Partition function of an Ising spin glass on a small-world ring

Spins σ = ±1 on sites a to l have H = −ΣJσσ′ over 21 bonds.
J = 1: ab, ad, cd, gh
J = −1: bc, be, bi, ef, gi, kl
J = 2: aj, cl, de, df, fg, ij, jk
J = −2: af, al, eh, hi
Bound ln Z at kT = 2.

Bounds are rounded outwards (lower ones down, upper ones up), and the gaps between them come from the printed numbers.

As a trial state, keep only the tree af, aj, al, be, cl, de, eh, fg, hi, ij, jk. Correlations multiply along it, with t₁ = tanh(1/2) = 0.4621 and t₂ = tanh(1) = 0.7616, so the other bonds' J⟨σσ⟩ are: ab via jihe, −t₁t₂⁴; ad via jihe, t₂⁵; bc via ehijal, −t₁t₂⁶; bi via eh, t₁t₂²; cd via lajihe, −t₂⁷; df via ehija, −2t₂⁶; ef via hija, t₂⁵; gh via faji, t₂⁵; gi via faj, t₂⁴; kl via ja, t₂³. Gibbs–Bogoliubov adds (t₁t₂² + t₂³ + t₂⁴ − t₁t₂⁴ + 3t₂⁵ − 2t₂⁶ − t₁t₂⁶ − t₂⁷)/T to 12 ln 2 + 10 ln cosh(1) + ln cosh(1/2), so ln Z ≥ 13.290. Retuning the tree's correlations gives 13.545, with de moving most, to 0.50.

If a random tree contains each bond with probability ρ, then H is the mean of tree models with couplings J/ρ, and convexity bounds ln Z from above. With the two trees
al, be, cd, cl, df, ef, eh, gh, gi, ij, jk
ab, ad, af, aj, bc, bi, de, fg, hi, jk, kl
equally likely, ln Z ≤ 12 ln 2 + 6 ln cosh(1) + 5 ln cosh(2) ≤ 17.546. Weighting all spanning trees by Π|J| makes ρ = |J| times the effective resistance: it runs from about 0.31 on ad to about 0.77 on jk. The unrounded values give 17.354.

Any n sites can hold Σρ ≤ n − 1, and within that limit the best ρ evens out |J|/ρ. The densest part is the whole graph, with Σ|J| = 32 for eleven tree bonds. So ln Z ≤ 12 ln 2 + 11 ln cosh(16/11) ≤ 17.278, whatever the signs.

Splitting Z by the relative signs of some spins merges them into one, which feels the sum of their fields. Each line bounds one branch's ln Z with its own best ρ, after any constant ΣJσσ′/T among the merged spins.
d = f: field −a + c + e + 2g; 1 + 11 ln 2 + 10 ln cosh(13/10) ≤ 15.410
d = −f: field 3a + c + 3e − 2g; −1 + 11 ln 2 + 10 ln cosh(3/2) ≤ 15.180
d = f = b: field 2g − i; 1 + 10 ln 2 + 6 ln cosh(7/6) + 3 ln cosh(1) ≤ 12.6293
d = f = −b: field −2a + 2c + 2e + 2g + i; 1 + 10 ln 2 + 9 ln cosh(13/9) ≤ 15.1805
d = −f = b: field 4a + 2e − 2g − i; −1 + 10 ln 2 + ln cosh(2) + 5 ln cosh(3/2) + 2 ln cosh(5/4) + ln cosh(1) ≤ 13.2390
d = −f = −b: field 2a + 2c + 4e − 2g + i; −1 + 10 ln 2 + ln cosh(2) + 8 ln cosh(3/2) ≤ 14.1000
d = f = b = h: field −2e + 3g − 3i; 1 + 9 ln 2 + 2 ln cosh(7/4) + 3 ln cosh(7/6) + 3 ln cosh(1) ≤ 12.4111
d = f = b = −h: field 2e + g + i; 1 + 9 ln 2 + 3 ln cosh(7/6) + 3 ln cosh(1) + 2 ln cosh(3/4) ≤ 10.7545
d = f = −b = h: field −2a + 2c + 3g − i; 1 + 9 ln 2 + ln cosh(3/2) + 6 ln cosh(17/12) ≤ 12.7778
d = f = −b = −h: field −2a + 2c + 4e + g + 3i; 1 + 9 ln 2 + ln cosh(2) + 6 ln cosh(3/2) + ln cosh(1) ≤ 14.1298
d = −f = b = h: field 4a − g − 3i; −1 + 9 ln 2 + ln cosh(2) + 2 ln cosh(7/4) + 2 ln cosh(5/4) + 2 ln cosh(1) ≤ 10.8756
d = −f = b = −h: field 4a + 4e − 3g + i; −1 + 9 ln 2 + 2 ln cosh(2) + 3 ln cosh(3/2) + 2 ln cosh(5/4) + ln cosh(1) ≤ 12.1600
d = −f = −b = h: field 2a + 2c + 2e − g − i; −1 + 9 ln 2 + 6 ln cosh(4/3) + 2 ln cosh(1) ≤ 10.3501
d = −f = −b = −h: field 2a + 2c + 6e − 3g + 3i; −1 + 9 ln 2 + ln cosh(3) + 2 ln cosh(7/4) + 5 ln cosh(3/2) ≤ 13.9981
The table sums Z over these branches and those of further splits, giving each its own retuned tree for the lower bound. The spins are picked greedily for the upper bound, in an untimed search. Gaps are relative to ln Z − 12 ln 2, which by enumeration is 5.764.
spins merged | ln Z ≥ | ln Z ≤ | gap | time
df | 13.715 | 15.995 | 40% | 0.1 s
dfb | 13.834 | 15.626 | 31% | 0.2 s
dfbh | 13.951 | 15.066 | 19% | 0.3 s
dfbhj | 14.010 | 14.671 | 11% | 0.5 s
dfbhjl | 14.068 | 14.173 | 1.8% | 0.8 s
dfbhjlg | 14.081 | 14.082 | 0.017% | 0.2 s

Of three rings of 3 bonds, adf and def are frustrated; of eleven rings of 4 bonds, abcd, abed, abef, abij and adcl are frustrated. Enumeration gives the levels −22 (×12), −20 (×8), −18 (×16), −16 (×40), … and ln Z = 14.082. Bethe's choice ρ = 1 gives 14.291, which the bounds already show to be too high. At other temperatures, without branching, ln Z is bounded as follows.
T | tree ≥ | exact | reweighted ≤
8 | 8.63 | 8.73 | 9.03
4 | 9.61 | 9.92 | 11.01
1 | 24.10 | 24.60 | 32.73
1/2 | 46.07 | 46.50 | 64.70